Delsarte–Yudin and Cohn–Woo three-point bounds for 14 particles on the sphere S⁴ with the exponential repulsion exp(−3r)

N = 14 classical particles lie on the unit sphere in ℝ⁵, and r is the chord between two. The energy E sums exp(−3r) over all 91 pairs, and E₀ is its minimum.

Bounds are rounded outwards (lower ones down, upper ones up). The percentages that pairs and triples leave or close come from the printed bounds, and shares of the slack are rounded so that they add up.

Write exp(−3r) as f(t), with t = x·y = 1 − r²/2. The zonal polynomials of S⁴ are P₁ = t, P₂ = (5t² − 1)/4, P₃ = (7t³ − 3t)/4, P₄ = (21t⁴ − 14t² + 1)/8, … By the addition theorem, each structure factor S_k = 1 + (1/7) Σ_pairs P_k(t) is a sum of squares. For h = Σ c_k P_k,
E = 98 c₀ − 7 h(1) + Σ_pairs (f − h) + 7 Σ_(k≥1) c_k S_k,
so E₀ ≥ 98 c₀ − 7 h(1) if h ≤ f and c₁, c₂, … ≥ 0.

Where should h touch f? The uniform moments are ⟨t^j⟩ = 0, 1/5, 0, 3/35, … If S₁ to S_m vanished, a particle's 13 partners would have Σ t^j = 14⟨t^j⟩ − 1 = −1, 9/5, −1, 1/5, … up to j = m. Rule m, the Gauss or Radau quadrature for these sums, puts w partners at each root t of a polynomial. As f's derivatives are nonnegative, its Hermite interpolant there is an h ≤ f. Each has c_k ≥ 0, and proves E₀ ≥ 7 Σ w f. The last column is the rule's own 1 + Σ w P_(m+1)(t), which no real configuration can make negative. All entries are calculated from the unrounded t and w.
m | polynomial | t (w) | f(t) | lower bound | S_(m+1)
1 | 13t + 1 | −1/13 (13) | 0.01224 | 1.114 | −2.2
2 | (t + 1)(15t − 1) | −1 (1.75), 1/15 (11.25) | 0.002479, 0.01659 | 1.337 | −1.3
3 | 10t² + 5t − 1 | −0.653 (3.71), 0.153 (9.29) | 0.004275, 0.02015 | 1.4217 | 1.3
At m = 4, the rule has a root outside (−1, 1). Rule 3 has S₅ = 2.3, S₆ = 0.45, S₇ = 0.31, S₈ = 1.3, S₉ = 1.2, and nothing negative up to k = 16, so by duality those degrees add nothing.

For an explicit h of degree 3, round the nodes to −0.7, −0.7, 0.2, 0.2 (doubled where h is tangent). Calculated unrounded and shown to 6 decimals, f's divided differences are
order 0: 0.003959, 0.003959, 0.022489, 0.022489
order 1: 0.006441, 0.020589, 0.053337
order 2: 0.015719, 0.036387
order 3: 0.022965
h = 0.003959 + 0.006441(t + 0.7) + 0.015719(t + 0.7)² + 0.022965(t + 0.7)²(t − 0.2)
= 0.01392 + 0.033271t + 0.043277t² + 0.022965t³
= 0.022575 + 0.043113 P₁ + 0.034621 P₂ + 0.013123 P₃.
Here f − h = (t + 0.7)²(t − 0.2)² f⁽⁴⁾(ξ)/24 ≥ 0, h(1) = 0.113432 and E₀ ≥ 1.418.

Could real particles follow rule 3? Call its shells A, B. The polynomials ℓ_a = Σ ℓ_ak P_k that are 1 on shell a and 0 on the others are 0.1899 − 1.2403 P₁, 0.8101 + 1.2403 P₁. Sums of their products would be uniform averages, so a pair in shell c, at t, would carry 14 Σ ℓ_ak ℓ_bk P_k(t)/n_k − ℓ_a(1)δ_bc − ℓ_b(1)δ_ac triangles with the other sides a and b, where n_k = 1, 5 counts harmonics. The table uses the unrounded t and ℓ.
ab on c | Gram determinant | count
AA on A | −0.837 | −0.208
AB on A | 0.254 | 2.917
BB on A | 0.496 | 6.374
AA on B | 0.254 | 1.165
AB on B | 0.496 | 2.545
BB on B | 0.937 | 5.746
The count is negative for AA on A. About one particle, each of its B partners would see others at azimuthal cosines −0.693 (×2.545), 0.133 (×5.746), so (from the unrounded values) their structure factors on S³ would start 0, 0, 0.33, 1.37, 2.28, 0.2.

For three distinct particles x, y, z let u = x·y, v = x·z, p = y·z − uv and q = (1 − u²)(1 − v²). The zonal polynomials of the azimuths about x become Q₀ = 1, Q₁ = p, Q₂ = (4p² − q)/3, Q₃ = 2p³ − pq, Q₄ = (16p⁴ − 12p²q + q²)/5, Q₅ = (16p⁵ − 16p³q + 3pq²)/3, … Averaged over triples, M_k[i, j] = 12⟨u^i v^j Q_k⟩ + ⟨u^(i+j) (1 − u²)^k⟩ is positive semidefinite, by the same addition theorem, and the Gram determinant requires q ≥ p². A semidefinite program adds this up to total degree D, and interval arithmetic verifies its bound.
D | moments | nearest shells t (w) with w > 0.06, uncertified | lower bound | seconds
6 | 22 | −1 (0.2), −0.63 (3.5), −0.06 (1.1), 0.17 (8.2) | 1.4274 | 0.1
8 | 40 | −0.66 (3.4), −0.2 (1), 0.15 (7.6), 0.3 (1) | 1.43791 | 0.2
10 | 66 | −0.74 (0.9), −0.6 (2.8), −0.02 (1.8), 0.19 (7.3), 0.36 (0.1) | 1.43835 | 0.5
12 | 101 | −0.61 (4.1), 0.12 (0.2), 0.17 (8.7) | 1.43873 | 1.4
14 | 146 | −0.61 (4.1), 0.17 (8.9) | no gain | 14
16 | 203 | −0.61 (4.1), 0.17 (8.9) | no gain | 13

The best of 1000 numerical descents has, numerically, 6 kinds of site (6 + 3 + 2 + 1 + 1 + 1), with t from −0.911 to 0.288. Its verified energy gives 1.43873 ≤ E₀ ≤ 1.44758. Random positions average 2.734, so the correlation energy (the amount that the upper bound saves) is 1.286. Pairs alone leave 2.0% of the correlation energy. Triples close 22.0% of that at D = 6, 62.6% at D = 8, 64.3% at D = 10, 65.8% at D = 12, 65.8% at D = 14 and 65.8% at D = 16, leaving 0.69%.

At D = 8 the gain over pairs (uncertified) falls to 67% without M₀, 34% without M₁ and 66% without M₂. It stays above 95% without any one of q ≥ p², M₃ and M₄. At D = 14, S₁ to S₅ are 0, 0, 0.19, 1.0, 2.3 in the relaxed optimum (where 0 means under 10⁻⁴) and 1.5×10⁻⁵, 0.012, 0.15, 1.2, 1.9 in the trial. On the trial, the certificate's slack comes from penalized triangles (53%), M₁ (27%), M₂ (14%) and smaller terms (6%). No pair's slack can exceed the gap, so interval bounds on it show that a ground state has every r ≥ 0.58.